Critical couplings of the tail 1/r⁸ + 4/r¹² outside a hard core, from Birman–Schwinger traces

In the continuum in three dimensions, H = −∇² − g v(r) (ħ = 1, mass ½), with v(r) = 1/r⁸ + 4/r¹² outside a hard core at r = 1, where the wavefunction vanishes. Bound states with ℓ = 3 appear at couplings g₁ < g₂ < …. Bound the first two from the sums Tₙ = Σⱼ gⱼ⁻ⁿ, then repeat for ℓ = 4 and for ℓ = 5.

Bounds are rounded outwards (lower ones down, upper ones up). Percentages come from the printed numbers.

At zero energy the decaying radial function is f/r⁴, with f″ − 6f′/r = −g v f and f(∞) = 1. It fits the core when the Jost function D(g) = f(1) vanishes. In f = Σ(−g)ⁿfₙ, with f₀ = 1, the step from v fₙ to fₙ₊₁ turns r^(−p) into r^(2−p)/((p − 2)(p + 5)). With D = Σ(−g)ⁿdₙ:

v f₀ = 1/r⁸ + 4/r¹²
f₁ = 1/(78r⁶) + 2/(85r¹⁰)
d₁ = 1/78 + 2/85 = 241/6630 ≈ 0.03634992
v f₁ = 1/(78r¹⁴) + 248/(3315r¹⁸) + 8/(85r²²)
f₂ = 1/(17784r¹²) + 31/(152490r¹⁶) + 2/(11475r²⁰)
d₂ = 1/17784 + 31/152490 + 2/11475 = 226241/521515800 ≈ 0.0004338143
d₃ ≈ 2.575102×10⁻⁶, d₄ ≈ 9.152200×10⁻⁹, d₅ ≈ 2.166714×10⁻¹¹, d₆ ≈ 3.662972×10⁻¹⁴

Decimals are shown rounded, and later steps use unrounded values. D is the determinant Π(1 − g/gⱼ) of a positive kernel, so T₁ = d₁, T₂ = d₁T₁ − 2d₂, and so on by Newton's identities:

T₂ = 58081/43956900 − 226241/260757900 ≈ 0.0004536885
T₃ ≈ 0.000016491541 − 0.000015769116 + 7.725306×10⁻⁶ ≈ 8.447731×10⁻⁶
T₄ ≈ 3.0707437×10⁻⁷ − 1.9681653×10⁻⁷ + 9.360476×10⁻⁸ − 3.660880×10⁻⁸ ≈ 1.672538×10⁻⁷
T₅ ≈ 3.358865×10⁻⁹, T₆ ≈ 6.770673×10⁻¹¹

Positivity means Tₙ^(−1/n) < g₁ < Tₙ₋₁/Tₙ. By Bonferroni's inequalities, the first zero of D cut off at order n is a lower bound for odd n and an upper one for even n. A validated node count gives 49.53771 < g₁ < 49.53772, and brackets give each printed bound's relative error, from the middle of that interval.

n | Tₙ^(−1/n) | Tₙ₋₁/Tₙ | zero at order n
1 | 27.5 (44%) | none | 27.5 (44%)
2 | 46.9 (5.3%) | 80.2 (62%) | none
3 | 49.10 (0.88%) | 53.8 (8.6%) | 45.6 (7.9%)
4 | 49.448 (0.18%) | 50.51 (2.0%) | 50.31 (1.6%)
5 | 49.517 (0.042%) | 49.80 (0.53%) | 49.478 (0.12%)
6 | 49.5330 (0.0095%) | 49.610 (0.15%) | 49.5416 (0.0078%)

Four traces also define a 2×2 Ritz problem, (T₁ − gT₂)(T₃ − gT₄) = (T₂ − gT₃)², or g² − 497.4634g + 22413.53 = 0. Its roots G₁ ≈ 50.1016 and G₂ ≈ 447.36 give g₁ ≤ 50.11, 1.7 times closer than T₃/T₄, and g₂ ≤ 448. Taking G₂⁻⁴ ≈ 2.50×10⁻¹¹ out of T₄ raises that trace's bound from 49.4488 to g₁ ≥ 49.4506, which removes 2.0% of its error. Taking G₁⁻² ≈ 0.00039838 out of T₂ gives g₂ ≥ 134, which is 22% below the node count's g₂ ≈ 172.36.

For ℓ = 4, the divisor is (p − 2)(p + 7):
v f₀ = 1/r⁸ + 4/r¹²
f₁ = 1/(90r⁶) + 2/(95r¹⁰)
d₁ = 1/90 + 2/95 = 11/342 ≈ 0.03216374
v f₁ = 1/(90r¹⁴) + 56/(855r¹⁸) + 8/(95r²²)
f₂ = 1/(22680r¹²) + 7/(42750r¹⁶) + 2/(13775r²⁰)
d₂ = 1/22680 + 7/42750 + 2/13775 = 110291/312417000 ≈ 0.0003530250
d₃ ≈ 1.965094×10⁻⁶, d₄ ≈ 6.627335×10⁻⁹
T₂ = 121/116964 − 110291/156208500 = 487423/1483980750 ≈ 0.0003284564
T₃ ≈ 0.000010564388 − 0.000011354604 + 5.895282×10⁻⁶ ≈ 5.105066×10⁻⁶
T₄ ≈ 1.6419803×10⁻⁷ − 1.1595331×10⁻⁷ + 6.320478×10⁻⁸ − 2.650934×10⁻⁸ ≈ 8.494016×10⁻⁸
Then g² − 574.2779g + 30648.29 = 0, so 58.57 ≤ g₁ ≤ 59.55 and, from T₂, 146 ≤ g₂ ≤ 515.

For ℓ = 5, the divisor is (p − 2)(p + 9):
v f₀ = 1/r⁸ + 4/r¹²
f₁ = 1/(102r⁶) + 2/(105r¹⁰)
d₁ = 1/102 + 2/105 = 103/3570 ≈ 0.02885154
v f₁ = 1/(102r¹⁴) + 104/(1785r¹⁸) + 8/(105r²²)
f₂ = 1/(28152r¹²) + 13/(96390r¹⁶) + 2/(16275r²⁰)
d₂ = 1/28152 + 13/96390 + 2/16275 = 403117/1374521400 ≈ 0.0002932781
d₃ ≈ 1.537691×10⁻⁶, d₄ ≈ 4.936464×10⁻⁹
T₂ = 10609/12744900 − 403117/687260700 ≈ 0.0002458552
T₃ ≈ 7.0933022×10⁻⁶ − 8.4615245×10⁻⁶ + 4.6130735×10⁻⁶ ≈ 3.244851×10⁻⁶
T₄ ≈ 9.361896×10⁻⁸ − 7.210395×10⁻⁸ + 4.436476×10⁻⁸ − 1.974586×10⁻⁸ ≈ 4.613391×10⁻⁸
Then g² − 655.7654g + 40794.41 = 0, so 68.23 ≤ g₁ ≤ 69.6 and, from T₂, 159 ≤ g₂ ≤ 587.

In these two cases node counts give g₁ ≈ 58.715 and 68.437, and g₂ ≈ 191.05 and 210.22, so g₂/g₁ goes from 3.48 to 3.25 and 3.07. Bargmann's 1/T₁ now falls short of g₁ by 47% and 49%, and T₂^(−1/2) by 6.0% and 6.8%. Since 69.6 < 134, the first ℓ = 5 level binds before the second ℓ = 3 level.